Forces and potentials from energy bounds for ¹Σ⁺ and ³Σ⁺ in He₂H₃⁵⁺ (line, R = 1.5 bohr)

Two electrons move in the continuum around fixed nuclei: H(1), He(1), He(2), H(2) and H(3) lie on a line in that order, with spacing R, where R = 1.5. In atomic units Ĥ = h₁ + h₂ + 1/r₁₂, with h = −∇²/2 − 1/r_H(1) − 2/r_He(1) − 2/r_He(2) − 1/r_H(2) − 1/r_H(3). Energies omit the nuclear repulsion, 1/1.5 + 2·2/1.5 + 4/1.5 + 3·2/3 + 1/4.5 + 2/4.5 + 1/6 ≈ 8.833. The point group is C∞v, of whose rotations about the z axis only multiples of 45° are used to sort the states. In each of the sectors ¹Σ⁺ (totally symmetric) and ³Σ⁺, the levels are E₀ ≤ E₁ ≤ …, with each multiplet counted once. What does an enclosure of E₀ prove about the exact state?

Bounds are rounded outwards (lower ones and ρ down, upper ones up), and the factor 2λ + 2c − s is rounded up. Relative widths come from the printed numbers.

Certified lower bounds on the levels of h include −4.883 (1σ), −4.150 (2σ), −2.979 (3σ) and −2.508 (4σ). Their sums bound the levels of Ĥ, as the repulsion is positive. Bazley's projection, 1/r₁₂ ≥ (Q r₁₂ Q)⁻¹ with Q spanned by the pairs of 36 orbitals, restores part of it:

sector | some low configurations without repulsion | Bazley's E₀ ≥ | Bazley's E₁ ≥
¹Σ⁺ | (1σ)² −9.766, 1σ 2σ −9.033, (2σ)² −8.300 | −8.878 | −7.970
³Σ⁺ | 1σ 2σ −9.033, 1σ 3σ −7.862, 1σ 4σ −7.391 | −8.444 | −7.419

A normalized ψ of K correlated Gaussians has λ = ⟨Ĥ⟩ and r = (Ĥ − λ)ψ. Even with half its kinetic energy, h is certified to stay above −7.9. So with T the electrons' kinetic energy and any s > 0, Ĥ + c ≥ (T + s)/2 for c = 15.8 + s/2. Given ρ ≤ E₁ and μ ≥ ⟨r|(Ĥ + c)⁻¹|r⟩, the weighted Temple inequality bounds λ − E₀ by ε = μ(ρ + c)/(ρ − λ). Where Bazley's bound on E₀ is closer, ε is the distance to that. The part χ of ψ orthogonal to the exact state lies above ρ and has ⟨χ|Ĥ − E₀|χ⟩ ≤ ε, so ‖χ‖² ≤ b = ε/(ρ − λ) and ⟨χ|T|χ⟩ ≤ τ = 2ε + (2λ + 2c − s)b. By hydrogen's inequality ⟨χ|1/r|χ⟩ ≤ ‖χ‖‖∇χ‖, its 1/r₁₂ is at most √(bτ), and its Σ1/r over both electrons twice that. For an operator A ≥ 0, √⟨A⟩ obeys the triangle inequality, so the exact mean lies between the two values (√⟨ψ|A|ψ⟩ ± √⟨χ|A|χ⟩)², once the larger is divided by 1 − b. Each step is rounded outwards, with μ covering the rounding of λ, and each ± has one more unit in its last digit for the rounding of the root before it.

¹Σ⁺ has ρ = −7.97, s = 2 and c = 16.8. Some smaller bases give:

K | λ | μ | ε | b | τ | √(T in ψ) ± √τ | exact T
32 | −8.8355 | 0.00856 | 0.0425 | 0.0492 | 0.771 | 1.900 ± 0.880 | [1.0, 8.2]
64 | −8.8384 | 0.00145 | 0.0148 | 0.0171 | 0.268 | 1.900 ± 0.519 | [1.9, 6.0]
128 | −8.83893 | 0.000168 | 0.00171 | 0.00197 | 0.0309 | 1.900 ± 0.177 | [2.9, 4.4]

At K = 256 (75 s), λ = −8.838986 and μ = 1.56×10⁻⁵. Rounding up, ε = 0.000159, b = 0.000159/0.868986 = 0.000183, τ = 2·0.000159 + 13.93·0.000183 = 0.00287 and √(bτ) = 0.000725.

A | mean in ψ | its root ± √(bound in χ) | exact mean | relative width
T | 3.61109 | 1.9003 ± 0.0537 | [3.40, 3.82] | 12%
1/r₁₂ | 0.80935 | 0.8996 ± 0.0271 | [0.761, 0.859] | 12%
Σ1/r_H(1) | 0.95584 | 0.9777 ± 0.0382 | [0.88, 1.04] | 17%
Σ1/r_He(1) | 2.58642 | 1.6082 ± 0.0382 | [2.46, 2.72] | 10%
Σ1/r_He(2) | 2.76573 | 1.6630 ± 0.0382 | [2.63, 2.90] | 9.8%
Σ1/r_H(2) | 1.03241 | 1.0161 ± 0.0382 | [0.95, 1.12] | 16%
Σ1/r_H(3) | 0.56688 | 0.7529 ± 0.0382 | [0.51, 0.63] | 21%

³Σ⁺ has ρ = −7.419, s = 5 and c = 18.3. Some smaller bases give:

K | λ | μ | ε | b | τ | √(T in ψ) ± √τ | exact T
32 | −8.4285 | 0.00537 | 0.0155 | 0.0154 | 0.259 | 2.093 ± 0.510 | [2.5, 6.9]
64 | −8.4307 | 0.000936 | 0.0101 | 0.00999 | 0.168 | 2.093 ± 0.411 | [2.8, 6.4]
128 | −8.43111 | 0.000116 | 0.00125 | 0.00124 | 0.0208 | 2.093 ± 0.146 | [3.7, 5.1]

At K = 256 (70 s), λ = −8.431154 and μ = 1.09×10⁻⁵. Rounding up, ε = 0.000118, b = 0.000118/1.012154 = 0.000117, τ = 2·0.000118 + 14.74·0.000117 = 0.00197 and √(bτ) = 0.000481.

A | mean in ψ | its root ± √(bound in χ) | exact mean | relative width
T | 4.37977 | 2.0928 ± 0.0445 | [4.19, 4.57] | 8.7%
1/r₁₂ | 0.57781 | 0.7601 ± 0.0221 | [0.544, 0.612] | 12%
Σ1/r_H(1) | 1.02693 | 1.0134 ± 0.0312 | [0.96, 1.10] | 14%
Σ1/r_He(1) | 2.68036 | 1.6372 ± 0.0312 | [2.57, 2.79] | 8.2%
Σ1/r_He(2) | 2.66687 | 1.6331 ± 0.0312 | [2.56, 2.78] | 8.2%
Σ1/r_H(2) | 1.08923 | 1.0437 ± 0.0312 | [1.02, 1.16] | 13%
Σ1/r_H(3) | 0.57813 | 0.7603 ± 0.0312 | [0.531, 0.627] | 17%

The total energy E is E₀ ∈ [λ − ε, λ] plus the centres' own [8.8333, 8.8334]. The virial theorem gives the force on a uniform stretch, −R dE/dR = E + ⟨T⟩:

state | E | E + ⟨T⟩ | dE/dR | the frame tends to
¹Σ⁺ | [−0.0059, −0.0055] | [3.3941, 3.8145] | [−2.55, −2.26] | expand
³Σ⁺ | [0.4020, 0.4023] | [4.5920, 4.9723] | [−3.32, −3.06] | expand

The exact means are ordered (with overlapping ones in braces) as follows.
T: ¹Σ⁺ < ³Σ⁺
1/r₁₂: ³Σ⁺ < ¹Σ⁺
Σ1/r_H(1): {¹Σ⁺, ³Σ⁺}
Σ1/r_He(1): {¹Σ⁺, ³Σ⁺}
Σ1/r_He(2): {³Σ⁺, ¹Σ⁺}
Σ1/r_H(2): {¹Σ⁺, ³Σ⁺}
Σ1/r_H(3): {¹Σ⁺, ³Σ⁺}